Conditions for an energy difference from 2-RDM bounds: 6 electrons in 6 orbitals of MgC at 1.76 Å

MgC, with its nuclei 1.76 Å apart along z. We keep 6 electrons in 6 localized ROHF/cc-pVDZ orbitals of the triplet, and freeze the other 12. Filled in the mean field: 1 = σ(Mg–C), 2 = σ′(Mg–C). Half filled: 3 = px(C), 4 = py(C). Empty: 5 = σ*′(Mg–C), 6 = σ*(Mg–C).

H = Σ h_pq E_pq + ½ Σ (pq|rs)(E_pq E_rs − δ_qr E_ps), where E_pq = a_p†a_q + b_p†b_q, and a and b annihilate up and down electrons. Our bounds are for this finite model, defined by these rounded integrals, with h_pq = h_qp, (pq|rs) = (qp|rs) = (rs|pq) and all others zero. Repulsion integrals under 4 were replaced by their mean field. All energies are in millihartree.
h11 = −2857, h22 = −1867, h33 = −2400, h44 = −2400, h55 = −1916, h66 = −1410, h12 = 89, h15 = 172, h16 = 298, h25 = 581, h26 = −66, h56 = −287
(11|11) = 556, (11|22) = 353, (11|33) = 514, (11|44) = 514, (11|55) = 398, (11|66) = 322, (22|22) = 306, (22|33) = 332, (22|44) = 332, (22|55) = 317, (22|66) = 258, (33|33) = 518, (33|44) = 467, (33|55) = 364, (33|66) = 304, (44|44) = 518, (44|55) = 364, (44|66) = 304, (55|55) = 351, (55|66) = 272, (66|66) = 252
(12|12) = 55, (13|13) = 103, (14|14) = 103, (15|15) = 64, (16|16) = 42, (23|23) = 18, (24|24) = 18, (25|25) = 116, (26|26) = 18, (34|34) = 25, (35|35) = 15, (36|36) = 17, (45|45) = 15, (46|46) = 17, (56|56) = 36
(11|12) = −21, (11|15) = −59, (11|16) = −92, (11|25) = −153, (11|26) = 15, (11|56) = 83, (22|12) = −14, (22|16) = −29, (22|25) = −59, (22|26) = 10, (22|56) = 24, (33|12) = −33, (33|15) = −37, (33|16) = −77, (33|25) = −137, (33|26) = 18, (33|56) = 71, (44|12) = −33, (44|15) = −37, (44|16) = −77, (44|25) = −137, (44|26) = 18, (44|56) = 71, (55|12) = −14, (55|15) = −21, (55|16) = −55, (55|25) = −77, (55|56) = 36, (66|12) = 13, (66|15) = −35, (66|16) = −31, (66|25) = −34, (66|26) = 11, (66|56) = 27
(12|15) = −46, (12|16) = 5, (12|25) = 45, (12|26) = 5, (13|23) = −12, (13|35) = −6, (13|36) = −11, (14|24) = −12, (14|45) = −6, (14|46) = −11, (15|16) = 25, (15|56) = −23, (16|25) = 36, (16|26) = 8, (16|56) = −25, (23|35) = −12, (23|36) = 5, (24|45) = −12, (24|46) = 5, (25|26) = −4, (25|56) = −48, (26|56) = 6, (35|36) = 5, (45|46) = 5

Let Δ be the energy of the lowest quintet with 6 electrons less that of the lowest triplet with 6, which is a spin gap within these orbitals. The difference of two lower bounds only estimates Δ. A rigorous window takes each lower bound against the other state's upper bound, so its width is the sum of the two gaps. Which conditions narrow it? The variational 2-RDM (two-electron reduced density matrix) lower bound, or bootstrap, is a semidefinite program. Its unknowns are the one- and two-body moments (expectation values), and it minimizes ⟨H⟩ under conditions that the true state meets. The moments that it finds, the minimizer, need not be those of any state. They can be taken real, and averaged over spin rotations and the changes of orbitals' signs that leave H unchanged. For an open shell, averaging over rotations makes the program smaller but the bound weaker. We start with the sum rules ⟨N⟩ = 6, ⟨E_pq N⟩ = 6⟨E_pq⟩ and ⟨S²⟩ = 2 for the triplet, or ⟨N⟩ = 6, ⟨E_pq N⟩ = 6⟨E_pq⟩ and ⟨S²⟩ = 6 for the quintet, and with ⟨O†O⟩ ≥ 0 for every O that removes two electrons (the P condition), adds two (Q) or moves one (G). At each step we try further conditions, going on to larger ones, up to a limit, if none gains much. We shortlist them by their results, and from that list keep for both states the cheapest that narrows the window at least half as much as the best. Where a cost differs between the states we give the larger.

For orbital 1, say, α1 = a1†a1, β1 = b1†b1, α1′ = 1 − α1, n1 = E11, m1 = 2 − n1, q1 = n1 − 1, S1 is its spin, and z1, s1 and d1 project on zero, single and double occupation. Numbers are computed in floating point unless they are called proved. Proved bounds are rounded outwards. Unproved energies and gains can be off by 1 in their last digit, as we round them so that they add up. Working uses the printed numbers, an expectation value given without working uses the unrounded moments, and a 0 may be a small number rounded.

The upper bounds come from trial states. Their main configurations are given as the number of electrons in each orbital, with their weights rounded down.
With 6 electrons, the lowest triplet eigenvector is at −8572.826, with 221100 69.5%, 211110 13.9%, 201120 13.5%, 211101 0.98%, 201111 0.50%, 121110 0.40%.
With 6 electrons, the lowest quintet eigenvector is at −8552.292, with 211110 96.7%, 121110 0.96%, 201111 0.79%, 111111 0.53%, 211101 0.40%, 111120 0.25%.
They put Δ at 20.534.

Step 1. P, Q and G leave gaps of 9.084 and 1.975. So the difference of the two lower bounds has an error of +7.109, and the window on Δ has width 11.059.

We look at the triplet. We show a few of the moments, rounded, in units of 10⁻⁴. We mostly pick ones that differ a lot from the trial state's, or that a test below depends on.
moment | meaning | trial state | minimizer
d6 | σ*(Mg–C) doubly occupied | 16 | 65
S2·S3 | spin correlation of σ′(Mg–C) and px(C) | −362 | −56
S3·S5 | spin correlation of px(C) and σ*′(Mg–C) | −315 | −6
S3·S6 | spin correlation of px(C) and σ*(Mg–C) | −82 | −142
S4·S5 | spin correlation of py(C) and σ*′(Mg–C) | −315 | −6
E52² | a pair from σ′(Mg–C) to σ*′(Mg–C) | −6162 | −7159
E61E52 | electrons from σ(Mg–C) to σ*(Mg–C) and from σ′(Mg–C) to σ*′(Mg–C) | −814 | −1257
Against the trial state, the minimizer changes the terms of H that move no electrons by +13.03. Among the others, it saves most on moving a pair from σ′(Mg–C) to σ*′(Mg–C) (−11.56).

To find the numbered tests, we scan thousands of simple inequalities at the minimizer, and pick a few that it breaks, favouring short ones with a large estimated gain.

Erdahl's T2 condition is ⟨O†O + OO†⟩ ≥ 0 for any sum O of products of a creator followed by two annihilators. The three-body terms cancel.
(1) This tests the amplitude for moving an electron from σ′(Mg–C) to σ*′(Mg–C) with the T2 operators u = a3†a2a5, v = b3†a2b2 and w = b3†a5b5, writing (u,v) for ⟨u†v + vu†⟩.
(u,u) = ⟨α2α3′α5 + α2′α3α5′⟩ = ⟨α5 + α2′α3 − α2′α5 − α3α5⟩ = 2027 + 1050 − 1835 − 1019 = 223
(v,v) = ⟨α2β2β3′ + α2′β2′β3⟩ = ⟨1 − α2′ − β2′ − β3 + α2′β2′ + α2′β3 + β2′β3⟩ = 10000 − 2034 − 2034 − 4994 + 1793 + 1013 + 1050 = 4794
(w,w) = ⟨β3′α5β5 + β3α5′β5′⟩ = ⟨β3 − β3α5 − β3β5 + α5β5⟩ = 4994 − 1023 − 1019 + 1737 = 4689
(u,v) = ⟨a5†b3†b2a3⟩ = 1352
(u,w) = ⟨−a3†b5†b3a2⟩ = −1352
(v,w) = ⟨a5†b5†b2a2⟩ = −3579
For O = 5u − v + w, (O,O) = 25(223) + 4794 + 4689 − 10(1352) + 10(−1352) − 2(−3579) = −4824, which is impossible. The trial state gives 3021. Mixing in 4824/7845 ≈ 61% of the trial state would repair it, so alone it can close at most that much of the gap.

(2) The spin of σ*(Mg–C) can't pair fully with px(C) and py(C) at once. They have spin j ≤ 1, and its product with a spin ½ is at least −(j + 1)/2. So S6·(S3 + S4) ≥ −s6.
⟨s6 + S3·S6 + S4·S6⟩ = 185 + (−142) + (−142) = −99, which is impossible. The trial state gives 47. So alone it can close at most 99/146 ≈ 68% of the gap.

We look at the quintet.
moment | meaning | trial state | minimizer
z1 | σ(Mg–C) empty | 16 | 53
m1n6 | holes in σ(Mg–C) times electrons in σ*(Mg–C) | 125 | 242
S1·S3 | spin correlation of σ(Mg–C) and px(C) | 44 | 62
E61 | an electron from σ(Mg–C) to σ*(Mg–C) | 506 | 543
E61² | a pair from σ(Mg–C) to σ*(Mg–C) | −657 | −951
Against the trial state, the minimizer changes the terms of H that move no electrons by +3.68. Among the others, it saves most on moving an electron from σ(Mg–C) to σ*(Mg–C) (−1.83), then a pair from σ(Mg–C) to σ*(Mg–C) (−1.23), then an electron from σ′(Mg–C) to σ*′(Mg–C) (−0.88).

(3) The spin of px(C) can couple to σ(Mg–C) only while that holds one electron, and S1·S3 is −¾ in a singlet and ¼ in a triplet. So S1·S3 ≤ ¼ s1.
⟨¼ s1 − S1·S3⟩ = ¼(165) − 62 = −20.75, which is impossible. The trial state gives 2.5.

T2′ extends T2 by letting each of its two squares add its own single annihilators, on any of the same orbitals, to O. Braces limit O to some orbitals. Three sets in braces give the orbitals for each of O's three factors. Doublet or quartet limits O to that spin. We can ask that a few orbitals have a positive reduced density matrix, with only the electron numbers and spins that the other orbitals can complete. Its higher moments are new unknowns, shared with any other condition on those orbitals.
A condition's cost is its number of Lagrange multipliers: one for an equation or inequality, and r(r + 1)/2 for each spin block with r rows, which makes 2034 for P, Q and G. Its gain is the rise in the bound when we add it and solve again.
To search for good orbitals for a type of condition, we estimate the gains of many choices for one state, solve with up to three of the most promising, and list the best for that state. Other candidates may just take the orbitals of a numbered test. In all we solve with 14 conditions, and list 8.
condition | cost | triplet's gain | quintet's gain | error | width
(1) alone | 1 | 0.651 | 0.000 | +6.458 | 10.408
(2) alone | 1 | 0.095 | 0.000 | +7.014 | 10.964
density matrix of {1,3} | 15 | 0.032 | 0.278 | +7.355 | 10.749
quartet T2 on {1,2,5}†{1,6}{5,6} | 45 | 0.505 | 0.000 | +6.604 | 10.554
(1) for every choice of orbitals | 60 | 0.880 | 0.000 | +6.229 | 10.179
(2) for every choice of orbitals | 60 | 0.095 | 0.000 | +7.014 | 10.964
T2′ on {1,3} | 81 | 0.015 | 0.021 | +7.115 | 11.023
T2′ on {2,5}†{4}{2,5} | 115 | 1.492 | 0.000 | +5.617 | 9.567
We keep (1) for every choice of orbitals, and the gaps become 8.204 and 1.975.

Step 2. The triplet has the larger gap.
moment | meaning | trial state | minimizer
m1n6 | holes in σ(Mg–C) times electrons in σ*(Mg–C) | 123 | 364
S3·S5 | spin correlation of px(C) and σ*′(Mg–C) | −315 | −131
S4·S5 | spin correlation of py(C) and σ*′(Mg–C) | −315 | −131
E31² | a pair from σ(Mg–C) to px(C) | 0 | −70
E52² | a pair from σ′(Mg–C) to σ*′(Mg–C) | −6162 | −6453

T1 is like T2, but for products of three annihilators. The negative eigenvalues of the whole T1 matrix, over spin orbitals, add up to −2887 in those units, with most weight on products of the orbitals 235 (15%), 245 (15%), 156 (11%) and 126 (10%). Those of T2 add up to −10427, led by 2†25 (6%), 2†23 (6%), 2†24 (6%) and 5†35 (4%).

(4) An orbital that is empty or doubly occupied acts as a spin ½ (Anderson's pseudospin), which adding a pair flips. W = ¼[(n1 − 1)(n3 − 1) − (E13² + E31²)] is a product of the pseudospins of σ(Mg–C) and px(C). It is ¼ or −¾ if neither is singly occupied, and otherwise 0. So W ≤ ¼(1 − s3).
⟨¼(1 − s3) − W⟩ = ⟨¼ − ¼ q3 − ¼ s3 + ¼ m1q3 + ½ E31²⟩ = 2500 − ¼(−34) − ¼(9940) + ¼(11) + ½(−70) = −8.75, which is impossible. The trial state gives 0.

(5) X = α5 + α6 − α1′ takes integer values, so X(X − 1) ≥ 0.
⟨½X(X − 1)⟩ = ⟨α1′ − α1′α5 − α1′α6 + α5α6⟩ = 151 − 103 − 99 + 26 = −25, which is impossible. The trial state gives 14.2. So alone it can close at most 25/39.2 ≈ 64% of the gap.

We solve with 26 conditions, and list 10. From a long list like this one we also drop some at random, but never the best of all for that state.
condition | cost | triplet's gain | quintet's gain | error | width
(4) alone | 1 | 0.020 | 0.023 | +6.232 | 10.136
(5) alone | 1 | 0.185 | 0.000 | +6.044 | 9.994
(4) for every choice of orbitals | 30 | 0.132 | 0.070 | +6.167 | 9.977
doublet T2 on {1}†{1,5}{3,4} | 36 | 0.281 | 0.055 | +6.003 | 9.843
density matrix of {1,5,6} | 103 | 0.921 | 0.244 | +5.552 | 9.014
T1 on {1,2}{1,2,6}{1,5,6} | 146 | 1.519 | 0.567 | +5.277 | 8.093
T1 on {1,6}{1,2,5}{2,5,6} | 181 | 2.115 | 0.789 | +4.903 | 7.275
T1 on {1,2,5,6} | 220 | 2.278 | 0.939 | +4.890 | 6.962
doublet T2 on {1,5,6}†{1,5}{3,4} | 300 | 1.169 | 0.138 | +5.198 | 8.872
T2′ on {1,2,5}†{1}{2,5,6} | 396 | 0.947 | 0.093 | +5.375 | 9.139
We keep T1 on {1,2}{1,2,6}{1,5,6}, and the gaps become 6.685 and 1.408.

Step 3. The triplet has the larger gap.
moment | meaning | trial state | minimizer
z1 | σ(Mg–C) empty | 26 | 87
S1·S6 | spin correlation of σ(Mg–C) and σ*(Mg–C) | −20 | −43
S2·S3 | spin correlation of σ′(Mg–C) and px(C) | −362 | −221
S2·S4 | spin correlation of σ′(Mg–C) and py(C) | −362 | −221
E61E52 | electrons from σ(Mg–C) to σ*(Mg–C) and from σ′(Mg–C) to σ*′(Mg–C) | −814 | −1237

(6) This tests the amplitude for moving an electron from σ*′(Mg–C) to σ*(Mg–C) with the T2 operators u = b1†a1a5, v = b1†a1a6 and w = b5†a1a5.
(u,u) = ⟨α1β1′α5 + α1′β1α5′⟩ = ⟨α1′ − α1′β1′ − α1′α5 + β1′α5⟩ = 136 − 87 − 93 + 77 = 33
(v,v) = ⟨α1β1′α6 + α1′β1α6′⟩ = ⟨α1′ − α1′β1′ − α1′α6 + β1′α6⟩ = 136 − 87 − 80 + 51 = 20
(w,w) = ⟨α1α5β5′ + α1′α5′β5⟩ = ⟨α5 − α1′α5 + α1′β5 − α5β5⟩ = 2117 − 93 + 77 − 1457 = 644
(u,v) = ⟨−a6†a5α1′ + a6†a5β1′⟩ = −0 + 26 = 26
(u,w) = ⟨b5†b1α1′ − b5†b1α5⟩ = 22 − (−64) = 86
(v,w) = ⟨−a6†b5†b1a5⟩ = −62
For O = 4u − 4v − w, (O,O) = 16(33) + 16(20) + 644 − 32(26) − 8(86) + 8(−62) = −524, which is impossible. The trial state gives 966.

(7) The spin of py(C) can couple to σ(Mg–C) only while that holds one electron. So S1·S4 ≤ ¼ s1.
⟨¼ s1 − S1·S4⟩ = ¼(98) − 36 = −11.5, which is impossible. The trial state gives 14.9.

We solve with 23 conditions, and list 10.
condition | cost | triplet's gain | quintet's gain | error | width
density matrix of {1,4} | 15 | 0.018 | 0.223 | +5.482 | 7.852
(7) for every choice of orbitals | 30 | 0.070 | 0.400 | +5.607 | 7.623
density matrix of {1,5,6} | 103 | 0.370 | 0.135 | +5.042 | 7.588
T1 on {1}{3,4}{1,2,3,6} | 106 | 0.091 | 0.078 | +5.264 | 7.924
(6) for every choice of orbitals | 120 | 0.090 | 0.000 | +5.187 | 8.003
doublet T2 on {1,5,6}†{4}{1,2,6} | 171 | 0.766 | 0.355 | +4.866 | 6.972
quartet T2 on {1,2,5,6} | 300 | 0.745 | 0.059 | +4.591 | 7.289
T1 on {2,5}{1,2,5}{2,3,4,5,6} | 520 | 2.533 | 0.174 | +2.918 | 5.386
T1 on {1,2,3,5,6} | 875 | 1.970 | 0.863 | +4.170 | 5.260
T2 on {1,5}†{1,5,6}{1,3,4,6} | 991 | 0.755 | 0.124 | +4.646 | 7.214
We keep T1 on {2,5}{1,2,5}{2,3,4,5,6}, and the gaps become 4.152 and 1.234.

Step 4. The triplet has the larger gap.
moment | meaning | trial state | minimizer
z1 | σ(Mg–C) empty | 26 | 78
S1·S6 | spin correlation of σ(Mg–C) and σ*(Mg–C) | −20 | −40
S3·S6 | spin correlation of px(C) and σ*(Mg–C) | −82 | −131
S4·S6 | spin correlation of py(C) and σ*(Mg–C) | −82 | −131
E61E52 | electrons from σ(Mg–C) to σ*(Mg–C) and from σ′(Mg–C) to σ*′(Mg–C) | −814 | −1197

(8) This tests the amplitude for moving an electron from σ(Mg–C) to σ*′(Mg–C) with the T2 operators u = b1†a1a6, v = b1†a5a6 and w = b6†a1a5.
(u,u) = ⟨α1β1′α6 + α1′β1α6′⟩ = ⟨α1′ − α1′β1′ − α1′α6 + β1′α6⟩ = 124 − 78 − 73 + 46 = 19
(v,v) = ⟨β1′α5α6 + β1α5′α6′⟩ = ⟨1 − β1′ − α5 − α6 + β1′α5 + β1′α6 + α5α6⟩ = 10000 − 124 − 2148 − 153 + 69 + 46 + 38 = 7728
(w,w) = ⟨α1α5β6′ + α1′α5′β6⟩ = ⟨α5 − α1′α5 + α1′β6 − α5β6⟩ = 2148 − 82 + 46 − 72 = 2040
(u,v) = ⟨−a5†a1 + a5†a1β1′ + a5†a1α6⟩ = −(−419) + 23 + (−9) = 433
(u,w) = ⟨−a6†b6†b1a5⟩ = −112
(v,w) = ⟨a6†b6†b1a1⟩ = −443
For O = 19u − v + w, (O,O) = 361(19) + 7728 + 2040 − 38(433) + 38(−112) − 2(−443) = −3197, which is impossible. The trial state gives 8140.

We solve with 11 conditions, and list 5.
condition | cost | triplet's gain | quintet's gain | error | width
(8) with any coefficients | 6 | 0.044 | 0.000 | +2.874 | 5.342
T2′ on {3,5} | 81 | 0.000 | 0.000 | +2.918 | 5.386
T2′ on {1,2,5}†{1}{5,6} | 231 | 0.287 | 0.000 | +2.631 | 5.099
density matrix of {1,2,5,6} | 813 | 2.433 | 0.591 | +1.076 | 2.362
quartet T2 on {1,4,5,6}†{1,4,5,6}{2,4,5,6} | 820 | 0.633 | 0.038 | +2.323 | 4.715
We keep the density matrix of {1,2,5,6}, and the gaps become 1.719 and 0.643.

Step 5. The triplet has the larger gap.
moment | meaning | trial state | minimizer
m1 | holes in σ(Mg–C) | 175 | 222
S1·S3 | spin correlation of σ(Mg–C) and px(C) | 16 | 38
S1·S4 | spin correlation of σ(Mg–C) and py(C) | 16 | 38
E51² | a pair from σ(Mg–C) to σ*′(Mg–C) | −483 | −713
E61E52 | electrons from σ(Mg–C) to σ*(Mg–C) and from σ′(Mg–C) to σ*′(Mg–C) | −814 | −916

We solve with 9 conditions, and list 3.
condition | cost | triplet's gain | quintet's gain | error | width
T1 on {4}{1,6}{1,2,5,6} | 93 | 0.231 | 0.298 | +1.143 | 1.833
T2′ on {1,2,3} | 606 | 0.161 | 0.061 | +0.976 | 2.140
T2′ on {3,4}†{1,2,6}{1,5,6} | 898 | 0.851 | 0.599 | +0.824 | 0.912
We keep T2′ on {3,4}†{1,2,6}{1,5,6}, and the gaps become 0.868 and 0.044.

For comparison, P, Q and G would leave 1.812 and 0.147 with all of T1 at a cost of 2695, or 0.247 and 0.058 with all of T2′ at a cost of 30201.

For the member of the multiplet with Sz = S, which S₊ annihilates, instead of the average over rotations, P, Q and G alone would cost 5772 and leave an energy gap of 1.573 for the triplet and 0.000 for the quintet.

For the conditions that we kept, the Lagrange multipliers write H as a constant plus terms with nonnegative expectation values (a sum-of-squares certificate, too long to print). Rounding them and the trial states, checking in exact arithmetic and rounding the result outwards proves −8573.695 ≤ E(triplet) ≤ −8572.825 and −8552.336 ≤ E(quintet) ≤ −8552.291.
So 20.489 ≤ Δ ≤ 21.404.